Ground-state bootstrap of a Fermi–Pasta–Ulam–Tsingou chain with fixed ends

On the whole of ℝ⁴, with ħ = 1, H = ½(p_x² + p_y² + p_z² + p_w²) + V and
  V = 0.25[x⁴ + (y − x)⁴ + (z − y)⁴ + (w − z)⁴ + w⁴].
Bound the ground energy E₀ on both sides.

Bounds, including derived ones, are rounded outwards (lower ones down, upper ones up). Widths and growth factors come from the printed numbers, and keep two significant digits.

Expanded, V = 0.5x⁴ − x³y + 1.5x²y² − xy³ + 0.5y⁴ − y³z + 1.5y²z² − yz³ + 0.5z⁴ − z³w + 1.5z²w² − zw³ + 0.5w⁴. The ground state is invariant under (x, y, z, w) → (−x, −y, −z, −w) and (x, y, z, w) → (w, z, y, x). The partial derivatives of V are
  V_x = 2x³ − 3x²y + 3xy² − y³
  V_y = −x³ + 3x²y − 3xy² + 2y³ − 3y²z + 3yz² − z³
  V_z = −y³ + 3y²z − 3yz² + 2z³ − 3z²w + 3zw² − w³
  V_w = −z³ + 3z²w − 3zw² + 2w³
Stationarity, ⟨[H, O]⟩ = 0, gives
  O = xp_x: ⟨p_x²⟩ = 2⟨x⁴⟩ − 3⟨x³y⟩ + 3⟨x²y²⟩ − ⟨xy³⟩
  O = yp_y: ⟨p_y²⟩ = −⟨x³y⟩ + 3⟨x²y²⟩ − 3⟨xy³⟩ + 2⟨y⁴⟩ − 3⟨y³z⟩ + 3⟨y²z²⟩ − ⟨yz³⟩
  O = xp_y − yp_x: −⟨x⁴⟩ + ⟨x³y⟩ − ⟨xy³⟩ − 3⟨xy²z⟩ + 3⟨xyz²⟩ − ⟨xz³⟩ + ⟨y⁴⟩ = 0
  O = xp_z − zp_x: −2⟨x³z⟩ + 3⟨x²yz⟩ − ⟨xy³⟩ − 3⟨xyz²⟩ + 2⟨xz³⟩ − 3⟨xz²w⟩ + 3⟨xzw²⟩ − ⟨xw³⟩ + ⟨y³z⟩ = 0
  O = yp_w − wp_y: ⟨x³w⟩ − 3⟨x²yw⟩ + 3⟨xy²w⟩ − 2⟨y³w⟩ + 3⟨y²zw⟩ − ⟨yz³⟩ − 3⟨yzw²⟩ + 2⟨yw³⟩ + ⟨z³w⟩ = 0
  O = zp_w − wp_z: ⟨y³w⟩ − 3⟨y²zw⟩ + 3⟨yz²w⟩ − ⟨z⁴⟩ + ⟨z³w⟩ − ⟨zw³⟩ + ⟨w⁴⟩ = 0
So E₀ = ⟨ε⟩, with ε = 1.5x⁴ − 3x³y + 4.5x²y² − 3xy³ + 1.5y⁴ − 3y³z + 4.5y²z² − 3yz³ + 1.5z⁴ − 3z³w + 4.5z²w² − 3zw³ + 1.5w⁴.

Every state has ⟨O†O⟩ ≥ 0, and the ground state also has ⟨O†[H, O]⟩ ≥ 0, as O cannot lower its energy. For O = ∂_x + W, with a polynomial W, these are ⟨P⟩ ≥ 0 and ⟨N⟩ ≥ 0, where
  P = xV_x + W² − W_x, N = ½V_xx − 2WV_x + 0.5|∇W|², and likewise in the other variables.

From below:
  O = ∂_x + 1.1x − 0.4y − 0.1z: P₁ = 2x⁴ − 3x³y + 3x²y² − xy³ + 1.21x² − 0.88xy − 0.22xz + 0.16y² + 0.08yz + 0.01z² − 1.1
  O = ∂_y − 0.4x + 1.1y − 0.4z − 0.1w: P₂ = −x³y + 3x²y² − 3xy³ + 2y⁴ − 3y³z + 3y²z² − yz³ + 0.16x² − 0.88xy + 0.32xz + 0.08xw + 1.21y² − 0.88yz − 0.22yw + 0.16z² + 0.08zw + 0.01w² − 1.1
  O = ∂_z − 0.1x − 0.4y + 1.1z − 0.4w: P₃ = −y³z + 3y²z² − 3yz³ + 2z⁴ − 3z³w + 3z²w² − zw³ + 0.01x² + 0.08xy − 0.22xz + 0.08xw + 0.16y² − 0.88yz + 0.32yw + 1.21z² − 0.88zw + 0.16w² − 1.1
  O = ∂_w − 0.1y − 0.4z + 1.1w: P₄ = −z³w + 3z²w² − 3zw³ + 2w⁴ + 0.01y² + 0.08yz − 0.22yw + 0.16z² − 0.88zw + 1.21w² − 1.1
  ε − 0.5P₁ − 0.5P₂ − 0.5P₃ − 0.5P₄ = 0.5x⁴ − x³y + 1.5x²y² − xy³ + 0.5y⁴ − y³z + 1.5y²z² − yz³ + 0.5z⁴ − z³w + 1.5z²w² − zw³ + 0.5w⁴ − 0.69x² + 0.84xy + 0.06xz − 0.08xw − 0.77y² + 0.8yz + 0.06yw − 0.77z² + 0.84zw − 0.69w² + 2.2
This is 1.56 plus a sum of squares, whose exact Gram matrix has size 11.
Hence E₀ ≥ 1.56.

From above:
  O = ∂_x + 2.4x − 0.1y − 0.1z − 0.1w: N₅ = −9.6x⁴ + 14.8x³y + 0.4x³z + 0.4x³w − 15x²y² − 0.6x²yz − 0.6x²yw + 5.4xy³ + 0.6xy²z + 0.6xy²w − 0.2y⁴ − 0.2y³z − 0.2y³w + 3x² − 3xy + 1.5y² + 2.895
  O = ∂_y − 0.1x + 2.5y − 0.1w: N₆ = −0.2x⁴ + 5.6x³y − 0.2x³w − 15.6x²y² + 0.6x²yw + 15.4xy³ − 0.6xy²z − 0.6xy²w + 0.6xyz² − 0.2xz³ − 10y⁴ + 15y³z + 0.4y³w − 15y²z² − 0.6y²zw + 5yz³ + 0.6yz²w − 0.2z³w + 1.5x² − 3xy + 3y² − 3yz + 1.5z² + 3.135
  O = ∂_z − 0.1x + 2.5z − 0.1w: N₇ = −0.2xy³ + 0.6xy²z − 0.6xyz² + 0.4xz³ − 0.6xz²w + 0.6xzw² − 0.2xw³ + 5y³z − 0.2y³w − 15y²z² + 0.6y²zw + 15yz³ − 0.6yz²w − 10z⁴ + 15.4z³w − 15.6z²w² + 5.6zw³ − 0.2w⁴ + 1.5y² − 3yz + 3z² − 3zw + 1.5w² + 3.135
  O = ∂_w − 0.1x − 0.1y − 0.1z + 2.4w: N₈ = −0.2xz³ + 0.6xz²w − 0.6xzw² + 0.4xw³ − 0.2yz³ + 0.6yz²w − 0.6yzw² + 0.4yw³ − 0.2z⁴ + 5.4z³w − 15z²w² + 14.8zw³ − 9.6w⁴ + 1.5z² − 3zw + 3w² + 2.895
  −ε − 0.2N₅ − 0.2N₆ − 0.2N₇ − 0.2N₈ = 0.46x⁴ − 1.08x³y − 0.08x³z − 0.04x³w + 1.62x²y² + 0.12x²yz − 1.12xy³ − 0.12xy²z − 0.04xw³ + 0.54y⁴ − 0.96y³z + 1.5y²z² − 0.96yz³ − 0.12yz²w + 0.12yzw² − 0.08yw³ + 0.54z⁴ − 1.12z³w + 1.62z²w² − 1.08zw³ + 0.46w⁴ − 0.9x² + 1.2xy − 1.2y² + 1.2yz − 1.2z² + 1.2zw − 0.9w² − 2.412
This is −3.9 plus a sum of squares, whose exact Gram matrix has size 11.
Hence E₀ ≤ 3.9.

Give weight 1 to x, y, z and w and weight 2 to each momentum. Both conditions, for all O up to a total weight, and stationarity, for products of two such O, form a semidefinite program in the moments. Its least and greatest ⟨H⟩ bound E₀, and its duals are checked exactly. The width between the bounds is relative to the zero-point energy, E₀ − min V ≈ 2.31.

constraints | free moments | lower | upper | width | seconds
⟨V⟩ with position moments only | 25 | 0 | none | — | 0.04
weight 2, without ⟨O†[H, O]⟩ ≥ 0 | 23 | 1.63 | none | — | 0.04
weight 2 (19 operators) | 23 | 1.63 | 3.38 | 0.76 | 0.06
weight 3 (55 operators) | 79 | 2.3036 | 2.375 | 0.031 | 0.6
weight 4 (140 operators) | 209 | 2.309163 | 2.31011 | 4.1×10⁻⁴ | 13

Trial states give E₀ ≤ 2.59 (Hartree product) and E₀ ≤ 2.309207 (15 oscillator states a variable). The bootstrap's upper bound passes the first at weight 3.

With constraints left out at weight 3, each bound's distance from the opposite end of the best interval, [2.309163, 2.309207], grows by the factor in brackets:

restriction | lower | upper
no O above weight 2 mixes variables | 2.02 (×52) | 2.76 (×6.8)
no O above weight 2 mixes three variables | 2.3027 (×1.2) | 2.375 (×1.0)
⟨O†O⟩ only to weight 2 | 1.63 (×120) | 3.38 (×16)
no O of weight 3 acts on x or w | 1.89 (×75) | 3.05 (×11)
no O of weight 3 acts on y or z | 1.88 (×77) | 3.06 (×11)

The same constraints bound other means. The further columns are uncertified.

mean of | certified at weight 3 | a loose optimum at weight 2, without ⟨O†[H, O]⟩ ≥ 0 | Hartree product state
x² | [0.374, 0.398] | 0.5395 | 0.31
y² | [0.413, 0.449] | 0.62 | 0.28
xy | [0.137, 0.161] | 0.22 | 0 within 10⁻⁴
yw | [0.069, 0.093] | 0.13 | 0 within 10⁻⁴
x⁴ | [0.410, 0.439] | 0.2971 | 0.27
p_x² | [0.755, 0.782] | 0.54 | 0.81

The loose optimum has ⟨x⁴⟩/⟨x²⟩² = 1.02, while the true ratio is in [2.58, 3.14]. The covariance of x and y is in [0.137, 0.161], so they are correlated. O = 0.73x + y + z + 0.73w − 0.03x³ − 0.04x²y − 0.01x²z − 0.01yw² − 0.04zw² − 0.03w³ has zero mean, ⟨O[H, O]⟩ ≤ 1.4359 and ⟨O²⟩ ≥ 2.078, so E₁ − E₀ ≤ 0.692 (diagonalization gives 0.658).